Raising a lower bound with cutting planes, one fixed square at a time: 5 electrons in 4 orbitals of F···H···SH with H1 0.97 Å from F and 2.03 Å from S

The reacting complex F···H···SH, with H1 0.97 Å from F and 2.03 Å from S, in a straight line. We keep 5 electrons in 4 localized ROHF/6-31G orbitals of the doublet, and freeze the other 22. Filled in the mean field: 1 = σ(H1–F), 2 = p(F). Half filled: 3 = p(S). Empty: 4 = σ*(H1–F).

Let a_p and b_p remove an up and a down electron from orbital p, and E_pq = a_p†a_q + b_p†b_q. Then H = Σ h_pq E_pq + ½ Σ (pq|rs) (E_pq E_rs − δ_qr E_ps) is defined by these rounded integrals, with h_pq = h_qp and (pq|rs) = (qp|rs) = (rs|pq). Any others are set to zero. That can drop small repulsion integrals, apart from their mean field, which we add to h. With that and the rounding, this H is only a model of the active space. Energies are in millihartree.
h11 = −3607, h22 = −3077, h33 = −1246, h44 = −2072, h14 = 473, h23 = 32
(11|11) = 916, (11|22) = 745, (11|33) = 201, (11|44) = 712, (22|22) = 894, (22|33) = 170, (22|44) = 566, (33|33) = 482, (33|44) = 243, (44|44) = 658
(12|12) = 67, (14|14) = 185, (24|24) = 23, (34|34) = 3
(11|14) = −136, (11|23) = −10, (22|14) = −199, (22|23) = −15, (33|14) = 29, (33|23) = 4, (44|14) = −13, (44|23) = −6
(12|24) = −32, (14|23) = 5

E₀ is the lowest energy of this finite-basis H for N↑ = 3 up and N↓ = 2 down electrons. Write u_p = a_p†a_p and d_p = b_p†b_p for the occupations. ⟨H⟩ is linear in the moments, the expectation values of normal-ordered products, which make up the reduced density matrices (RDMs). As H is real, we can take the state to be real, so that a product and its adjoint have the same moment. Minimizing ⟨H⟩ over all values of the moments that meet a chosen set of necessary conditions is a semidefinite program, and gives a lower bound (the variational 2-RDM method, or bootstrap).

The N-representability conditions that we impose are:
- Sum rules: ⟨(N↑ − 3)X⟩ = ⟨(N↓ − 2)X⟩ = 0, where X is 1, a_p†a_q or b_p†b_q.
- Box bounds: a product of occupations has a moment between 0 and 1, and any other moment is within ±0.5.
- ⟨A†A⟩ ≥ 0 for each single operator A that is a product of one or two creators or annihilators.
- The square O†O has ⟨O†O⟩ ≥ 0 for every real combination O of the operators in a chosen basis, so that their moment matrix ⟨A†B⟩ is positive semidefinite. It has a block for each way of changing N↑ and N↓: a†a (with b†b and 1), a†b, b†a, aa, ba, bb, a†a†, a†b†, b†b†, a, b, a† and b†. Complete blocks give the P (pair), Q (hole pair) and G (particle–hole) conditions.

This H is small enough to diagonalize, so we do that first. To make a trial state, we take the main kets of the exact lowest state, and optimize and round their amplitudes. This trial state, which we don't normalize, gives an upper bound. In its kets, pq creates the singlet pair a_p†b_q† + a_q†b_p†, pp creates a_p†b_p†, and a lone p creates a_p†.
ψ = 100|11 22 3⟩ − 8|22 44 3⟩ − |11 44 3⟩ + |14 22 3⟩
Its energy is U ≈ −9231.357, and its correlation energy, counted from its first ket, is 15.4. The orbitals hold 1.99, 2.00, 1.00 and 0.01 electrons. By the gap we mean U minus the lower bound, and by a gain or loss a rise or fall of the lower bound. We also solve with complete blocks beforehand, and use that bound and E₀ to judge our progress and decide when to stop.

We start with these operators in the basis:
Complete blocks: aa, ba, bb, a†a†, a†b†, b†b†
The bound is then −9231.661.

Instead of enlarging the basis, we now add cutting planes: single conditions ⟨O†O⟩ ≥ 0, in which O has up to 3 terms with fixed coefficients. The most violated cut on a few operators is the lowest eigenvector of their moment matrix at the minimizer. We also try 1 − θ times that matrix plus θ times the trial state's, which favours an O that nearly annihilates ψ. The eigenvectors are scaled and rounded to integers.

If the square averages to −v at the minimizer and to s in ψ, then moving the minimizer a fraction v/(v + s) of the way to ψ satisfies the cut. So its gain has the ceiling gap × v/(v + s). At each step we search all the operators, in the basis or not, for small sets that give a violated cut, and shortlist up to ten by cheap estimates that use ψ. We make their cuts for θ = 0, 0.5, 0.8 and 0.95, and discard any that the minimizer satisfies. We try the rest by solving again, and keep the best. Those that we show or work through are picked afterwards: the winner, and a random sample that favours cuts from the same set. Choices are made before rounding, and ties or very near ties are broken arbitrarily. Gains, losses and computed bounds follow from the rounded gaps, so a very small gain or loss shows as zero. Moments, matrix entries, weights and other diagnostics are each rounded from unrounded values, so they can disagree in the last digits, or show as zero when small. Numbers are computed in floating point unless they are called proved. Proved bounds are rounded outwards, and the windows between them come from the printed numbers, as do percentages. By the minimizer we mean the optimal moments, taken near their analytic centre if they aren't unique.

The dual solution is a certificate: it writes ⟨H⟩ as the bound plus nonnegative terms, such as weighted squares. A term's slack is its value in ψ, so the slacks add up to the gap and show where the bound, or ψ, falls short. In a tight certificate, an operator's square can therefore have a large weight only if the operator nearly annihilates ψ. A certificate's split into squares isn't unique, so squares that we quote in different places can come from different splits.

Step 1. The gap is 0.304. We try 14 cuts, and show 7.
Slack in each block or other part of the certificate, leaving out any that rounds to zero: box bounds 0.001, single operators 0.035, ba 0.034, bb 0.060, a†b† 0.115, b†b† 0.059.
The minimizer has ⟨b1†b2†b4b3⟩ = 0.028 (0.000 in ψ; coefficient −10 in ⟨H⟩, counting every term with this moment). For A = a2†a4, B = b1†b3 and C = b4†b2,
⟨A†A⟩ = ⟨u4⟩ − ⟨u2u4⟩ = 0.00015
⟨A†B⟩ = ⟨a2†b3†b1a4⟩ = 0.00000, ⟨B†B⟩ = ⟨d3⟩ − ⟨d1d3⟩ = 0.00080
⟨A†C⟩ = ⟨a2†b2†b4a4⟩ = −0.0121, ⟨B†C⟩ = ⟨b1†b2†b4b3⟩ = 0.0281, ⟨C†C⟩ = ⟨d2⟩ − ⟨d2d4⟩ = 0.99
In ψ, these entries are 0.00010; 0, 0; −0.0099, 0, 0.99.
θ | O | ⟨O†O⟩ | in ψ | ceiling | gain
0 | 22A − 22B + C | −0.32 | 0.60 | 0.106 | 0.037
0.5 | 40A − 22B + C | −0.59 | 0.36 | 0.189 | 0.070
0.8 | 40A − 16B + C | −0.43 | 0.36 | 0.165 | 0.051
0 | 9 a1†a4 + 8 b2†b3 + b4†b1 | −0.29 | 0.086 | 0.234 | 0.057
0 | 9 b1†b4 + 8 b2†b3 + a4†a1 | −0.20 | 0.086 | 0.213 | 0.028
0.95 | a1†b1 + a4†b4 | −0.00018 | 0 | 0.30 | 0.043
0.5 | 40 a2†b4 + 22 a1†b3 − a4†b2 | −0.49 | 0.36 | 0.175 | 0.052
We keep the square of 40 a2†a4 − 22 b1†b3 + b4†b2. Since b1†b3 puts an electron into the nearly full σ(H1–F), it nearly annihilates ψ, and its square averages to about 0 there.

Step 2. The gap is 0.234. We try 8 cuts, and show 5.
Terms with most slack, taking at most one from each block: the square of a1†b2† + 0.08 a2†b4† − 0.07 a4†b2† + 0.04 a3†b4† + … with weight 237 has 0.08; the square of a2†a4 − 0.55 b1†b3 + … with weight 284 has 0.06.
The minimizer has ⟨u4d4⟩ = 0.00676 (0.00646 in ψ). For A = a4†b4 and B = a1†b4,
⟨A†A⟩ = ⟨d4⟩ − ⟨u4d4⟩ = 0
⟨A†B⟩ = −⟨d4a1†a4⟩ = 0.000928, ⟨B†B⟩ = ⟨d4⟩ − ⟨u1d4⟩ = 0.0066
In ψ, these entries are 0.0000993; 0.0007947, 0.00636.
θ | O | ⟨O†O⟩ | in ψ | ceiling | gain
0 | 6A − B | −0.0045 | 0.00040 | 0.215 | 0.016
0.5 | 7A − B | −0.0064 | 0.00010 | 0.230 | 0.023
0.95 | 8A − B | −0.0082 | 0 | 0.234 | 0.027
0.8 | 11 b1†b4 + 10 b2†b3 + a4†a1 | −0.49 | 0.026 | 0.222 | 0.010
0 | a1†b1 + a4†b4 | −0.00019 | 0 | 0.234 | 0.041
We keep the square of a1†b1 + a4†b4.

Step 3. The gap is 0.193. We try 15 cuts, and show 5.
The minimizer has ⟨a1†b2†b3a4⟩ = −0.019 (0.000 in ψ; coefficient 10 in ⟨H⟩). For A = a1†b3, B = a2†b4 and C = a4†b2,
⟨A†A⟩ = ⟨d3⟩ − ⟨u1d3⟩ = 0.00038
⟨A†B⟩ = −⟨a1†b4†b3a2⟩ = −0.00003, ⟨B†B⟩ = ⟨d4⟩ − ⟨u2d4⟩ = 0.000086
⟨A†C⟩ = −⟨a1†b2†b3a4⟩ = 0.0192, ⟨B†C⟩ = −⟨a2†b2†b4a4⟩ = 0.0089, ⟨C†C⟩ = ⟨d2⟩ − ⟨u4d2⟩ = 0.99
In ψ, these entries are 0; 0, 0.00010; 0, 0.0099, 0.99.
θ | O | ⟨O†O⟩ | in ψ | ceiling | gain
0 | 31A + 31B − C | −0.36 | 0.47 | 0.084 | 0.023
0.5 | 40B + 26A − C | −0.39 | 0.36 | 0.100 | 0.025
0.8 | 12 a1†a4 + 11 b2†b3 + b4†b1 | −0.23 | 0.016 | 0.180 | 0.011
0 | 40 a2†a4 − 27 b1†b3 + b4†b2 | −0.056 | 0.36 | 0.026 | 0.009
0 | 9 b1†b4 + 9 b2†b3 + a4†a1 | −0.36 | 0.086 | 0.156 | 0.012
We keep the square of 40 a2†b4 + 26 a1†b3 − a4†b2. Since a1†b3 puts an electron into the nearly full σ(H1–F), it nearly annihilates ψ, and its square averages to about 0 there.

Step 4. The gap is 0.168. We try 13 cuts, and show 6.
Terms with most slack: the square of a2†a4 − 0.55 b1†b3 + … with weight 218 has 0.049; the square of a2†b4 + 0.65 a1†b3 − 0.03 a4†b2 with weight 205 has 0.046; the square of b4a4 + 0.08 b1a1 + … with weight 1085 has 0.016.
The minimizer has ⟨b1†b2†b4b3⟩ = 0.014 (0.000 in ψ; coefficient −10 in ⟨H⟩) and ⟨u2u4⟩ = 0.00672 (0.00646 in ψ). For A = b1†b3, B = a2†a4 and C = b4†b2,
⟨A†A⟩ = ⟨d3⟩ − ⟨d1d3⟩ = 0.00020
⟨A†B⟩ = ⟨a2†b3†b1a4⟩ = 0.000006, ⟨B†B⟩ = ⟨u4⟩ − ⟨u2u4⟩ = 0.00006
⟨A†C⟩ = ⟨b1†b2†b4b3⟩ = 0.0142, ⟨B†C⟩ = ⟨a2†b2†b4a4⟩ = −0.0068, ⟨C†C⟩ = ⟨d2⟩ − ⟨d2d4⟩ = 0.99
In ψ, these entries are 0; 0, 0.00010; 0, −0.0099, 0.99.
θ | O | ⟨O†O⟩ | in ψ | ceiling | gain
0 | 40A − 38B − C | −0.27 | 0.38 | 0.070 | 0.027
0.5 | 40B − 29A + C | −0.13 | 0.36 | 0.045 | 0.016
0.95 | 21 b2†b3 + 12 a1†a4 + b4†b1 | −0.52 | 0.016 | 0.163 | 0.009
0.5 | 4 b4†b3 − 3 b1†b3 + 2 a2†a4 | −0.0010 | 0.00040 | 0.120 | 0.004
0.5 | 11 b1†b4 + 11 b2†b3 + a4†a1 | −0.26 | 0.026 | 0.153 | 0.012
0 | 40 a2†b4 + 39 a1†b3 − a4†b2 | −0.17 | 0.36 | 0.054 | 0.016
We keep the square of 40 b1†b3 − 38 a2†a4 − b4†b2.

Step 5. The gap is 0.141. We try 12 cuts, and show 5.
Slack by part: cuts 0.092, ba 0.019, bb 0.005, a†b† 0.021, b†b† 0.004.
The minimizer has ⟨a1†b1†b4a4⟩ = −0.0813 (−0.0795 in ψ; coefficient 370 in ⟨H⟩). For A = b1†b4, B = d3 and C = a4†a1,
⟨A†A⟩ = ⟨d4⟩ − ⟨d1d4⟩ = 0.006585
⟨A†B⟩ = ⟨d3b1†b4⟩ = −0.000150, ⟨B†B⟩ = ⟨d3⟩ = 0.000437
⟨A†C⟩ = ⟨a1†b1†b4a4⟩ = −0.08125, ⟨B†C⟩ = ⟨d3a1†a4⟩ = −0.00020, ⟨C†C⟩ = ⟨u1⟩ − ⟨u1u4⟩ = 0.993
In ψ, these entries are 0.006457; 0, 0; −0.07947, 0, 0.9934.
θ | O | ⟨O†O⟩ | in ψ | ceiling | gain
0 | 12A + 4B + C | −0.018 | 0.016 | 0.075 | 0.001
0.8 | 25A + 19B + 2C | −0.037 | 0.062 | 0.053 | 0.001
0.5 | 11 a1†a4 + 11 b2†b3 + b4†b1 | −0.43 | 0.026 | 0.133 | 0.006
0.8 | 25 b1†b4 + 2 a4†a1 | −0.037 | 0.062 | 0.053 | 0.001
0.5 | 11 b1†b4 + 10 b2†b3 + a4†a1 | −0.24 | 0.026 | 0.127 | 0.006
We keep the square of 11 a1†a4 + 11 b2†b3 + b4†b1. To see why a1†a4 and b4†b1 go together, note that a1†a4|22 44 3⟩ = b4†b1|11 22 3⟩. These kets have amplitudes −8 and 100 in ψ, so they cancel in a1†a4 + 0.08 b4†b1. Its square averages to 0.00010 in ψ, against 0.0065 for a1†a4 alone.

Step 6. The gap is 0.135. We try 10 cuts, and show 6.
The minimizer has ⟨a1†b2†b3a4⟩ = −0.012 (0.000 in ψ; coefficient 10 in ⟨H⟩) and ⟨b1†b3†b4b2⟩ = 0.0005 (0.0000 in ψ; coefficient −10 in ⟨H⟩). For A = b1†b4, B = b2†b3 and C = a4†a1,
⟨A†A⟩ = ⟨d4⟩ − ⟨d1d4⟩ = 0.0066
⟨A†B⟩ = −⟨b1†b3†b4b2⟩ = −0.0005, ⟨B†B⟩ = ⟨d3⟩ − ⟨d2d3⟩ = 0.00033
⟨A†C⟩ = ⟨a1†b1†b4a4⟩ = −0.081, ⟨B†C⟩ = ⟨a1†b2†b3a4⟩ = −0.0124, ⟨C†C⟩ = ⟨u1⟩ − ⟨u1u4⟩ = 0.99
In ψ, these entries are 0.00646; 0, 0; −0.07947, 0, 0.993.
θ | O | ⟨O†O⟩ | in ψ | ceiling | gain
0 | 10A + 9B + C | −0.26 | 0.050 | 0.113 | 0.004
0.5 | 11A + 10B + C | −0.32 | 0.026 | 0.125 | 0.004
0.8 | 12A + 12B + C | −0.40 | 0.016 | 0.130 | 0.004
0.95 | 19B + 12A + C | −0.58 | 0.016 | 0.131 | 0.003
0.8 | 2 b2†b3 − u1 + d1 | −0.0028 | 0.00020 | 0.126 | 0.001
0.5 | 12 b1†b4 + 4 d3 + a4†a1 | −0.018 | 0.016 | 0.071 | 0.001
We keep the square of 11 b1†b4 + 10 b2†b3 + a4†a1. Note that b1†b4|22 44 3⟩ = a4†a1|11 22 3⟩. These kets have amplitudes −8 and 100 in ψ, so they cancel in b1†b4 + 0.08 a4†a1. Its square averages to 0.00010 in ψ, against 0.0065 for b1†b4 alone.

Step 7. The gap is 0.131. We try 13 cuts, and show 5.
The minimizer has ⟨b1†b3†b4b2⟩ = −0.0008 (0.0000 in ψ; coefficient −10 in ⟨H⟩) and ⟨d3d4⟩ = 0.00021 (0.00000 in ψ). For A = a2†a1, B = b4†b3 and C = b1†b2,
⟨A†A⟩ = ⟨u1⟩ − ⟨u1u2⟩ = 0.000067
⟨A†B⟩ = ⟨a1†b4†b3a2⟩ = 0.000008, ⟨B†B⟩ = ⟨d3⟩ − ⟨d3d4⟩ = 0.00017
⟨A†C⟩ = ⟨a1†b1†b2a2⟩ = 0.00064, ⟨B†C⟩ = ⟨b1†b3†b4b2⟩ = −0.00077, ⟨C†C⟩ = ⟨d2⟩ − ⟨d1d2⟩ = 0.0065
In ψ, these entries are 0.0000993; 0, 0; 0.0007947, 0, 0.00646.
θ | O | ⟨O†O⟩ | in ψ | ceiling | gain
0 | 6A − 4B − C | −0.0026 | 0.00050 | 0.110 | 0.003
0.5 | 7A − 4B − C | −0.0031 | 0.00020 | 0.123 | 0.003
0.8 | 8A − 4B − C | −0.0034 | 0.00010 | 0.127 | 0.003
0 | 6 a2†a1 − 3 b1†b3 − b1†b2 | −0.0020 | 0.00050 | 0.105 | 0.003
0.95 | 11 a2†b3 − a1†b1 | −0.0028 | 0.00010 | 0.126 | 0.000
We keep the square of 8 a2†a1 − 4 b4†b3 − b1†b2.

Step 8. The gap is 0.128. We try 10 cuts, and show 5.
The minimizer has ⟨a3†b4†b3a4⟩ = −0.0004 (0.0000 in ψ; coefficient 6 in ⟨H⟩) and ⟨u3d3⟩ = 0.0007 (0.0000 in ψ). For A = a3†b3 and B = a4†b4,
⟨A†A⟩ = ⟨d3⟩ − ⟨u3d3⟩ = 0
⟨A†B⟩ = −⟨a3†b4†b3a4⟩ = 0.000394, ⟨B†B⟩ = ⟨d4⟩ − ⟨u4d4⟩ = 0.00012
In ψ, these entries are 0; 0, 0.00010.
θ | O | ⟨O†O⟩ | in ψ | ceiling | gain
0 | A − B | −0.00067 | 0.00010 | 0.111 | 0.002
0.8 | 2A − B | −0.0015 | 0.00010 | 0.120 | 0.002
0.95 | 4A − B | −0.0030 | 0.00010 | 0.124 | 0.002
0 | 23 b1†b4 + 11 b2†b3 + 2 a4†a1 | −0.032 | 0.078 | 0.037 | 0.001
0.8 | 2 a2†b3 − a1†b1 | −0.00077 | 0.00010 | 0.113 | 0.001
We keep the square of 2 a3†b3 − a4†b4.

Step 9. The gap is 0.126. We try 7 cuts, and show 5.
The minimizer has ⟨d3a1†a4⟩ = −0.00035 (0.00000 in ψ; coefficient 58 in ⟨H⟩) and ⟨a1†b1†b4a4⟩ = −0.0812 (−0.0795 in ψ; coefficient 370 in ⟨H⟩). For A = a1†a4, B = d3 and C = b4†b1,
⟨A†A⟩ = ⟨u4⟩ − ⟨u1u4⟩ = 0.006678
⟨A†B⟩ = ⟨d3a1†a4⟩ = −0.00035, ⟨B†B⟩ = ⟨d3⟩ = 0.000706
⟨A†C⟩ = ⟨a1†b1†b4a4⟩ = −0.08121, ⟨B†C⟩ = ⟨d3b1†b4⟩ = −0.0003, ⟨C†C⟩ = ⟨d1⟩ − ⟨d1d4⟩ = 0.993
In ψ, these entries are 0.006457; 0, 0; −0.07947, 0, 0.9934.
θ | O | ⟨O†O⟩ | in ψ | ceiling | gain
0 | 12A + 5B + C | −0.022 | 0.016 | 0.073 | 0.004
0.5 | 12A + 6B + C | −0.023 | 0.016 | 0.074 | 0.004
0.8 | 25A + 18B + 2C | −0.083 | 0.062 | 0.072 | 0.002
0.5 | 12 b1†b4 + 5 b2†b3 + a4†a1 | −0.0093 | 0.016 | 0.046 | 0.001
0.8 | 25 a1†b4 − 25 a2†b3 − 2 a4†b1 | −0.31 | 0 | 0.126 | 0.001
We keep the square of 12 a1†a4 + 6 d3 + b4†b1.

With 9 cuts, the bound is −9231.479 and the gap is 0.122. We stop here, because our limited search finds no candidate that gains much, though a wider one might. These are the cuts' weights in the final certificate, and what each is now worth:
step | gain when added | weight now | loss if removed now
1 | 0.070 | 0 | 0.000
2 | 0.041 | 414 | 0.052
3 | 0.025 | 0.082 | 0.013
4 | 0.027 | 0.11 | 0.021
5 | 0.006 | 0.013 | 0.006
6 | 0.004 | 0.15 | 0.012
7 | 0.003 | 2.7 | 0.008
8 | 0.002 | 1.5 | 0.002
9 | 0.004 | 0.35 | 0.004
Putting the cuts' terms into the basis instead (18 more operators), so that the solver can choose the coefficients, leaves a gap of 0.078.

For comparison, we can always take the most violated cut that we find, with θ = 0. That gives these cuts and gaps: 9 a1†a4 + 8 b2†b3 + b4†b1 → 0.247; 9 b1†b4 + 8 b2†b3 + a4†a1 → 0.240; 5 a4†b4 − 4 a3†b3 − a1†b4 → 0.238; 6 a4†b4 + 4 a2†b3 − a1†b4 → 0.238; 29 a2†b4 + 26 a1†b3 − a4†b2 → 0.215; 11 b1†b4 + 7 b2†b3 + a4†a1 → 0.215; 40 a4†b4 − 23 a2†b3 → 0.204; 11 a1†a4 + 5 b2†b3 + b4†b1 → 0.196; 35 a2†a4 − 29 b1†b3 + b4†b2 → 0.181. After as many cuts, the search above had 0.122.

Completing every block, which gives all of P, Q and G, would leave a gap of 0.044. Adding the T1 and T2 conditions as well, ⟨O†O + OO†⟩ ≥ 0 for every cubic O, would leave 0.044.

The sum-of-squares certificate for the conditions that we chose, rounded to rational numbers and verified in exact arithmetic, proves E₀ ≥ −9231.480.

With the trial state, we have proved −9231.480 ≤ E₀ ≤ −9231.356, a window of 0.124, or 0.81% of ψ's correlation energy. Our earlier diagonalization gave E₀ ≈ −9231.401, so the lower bound is off by 0.079 and the upper by 0.045.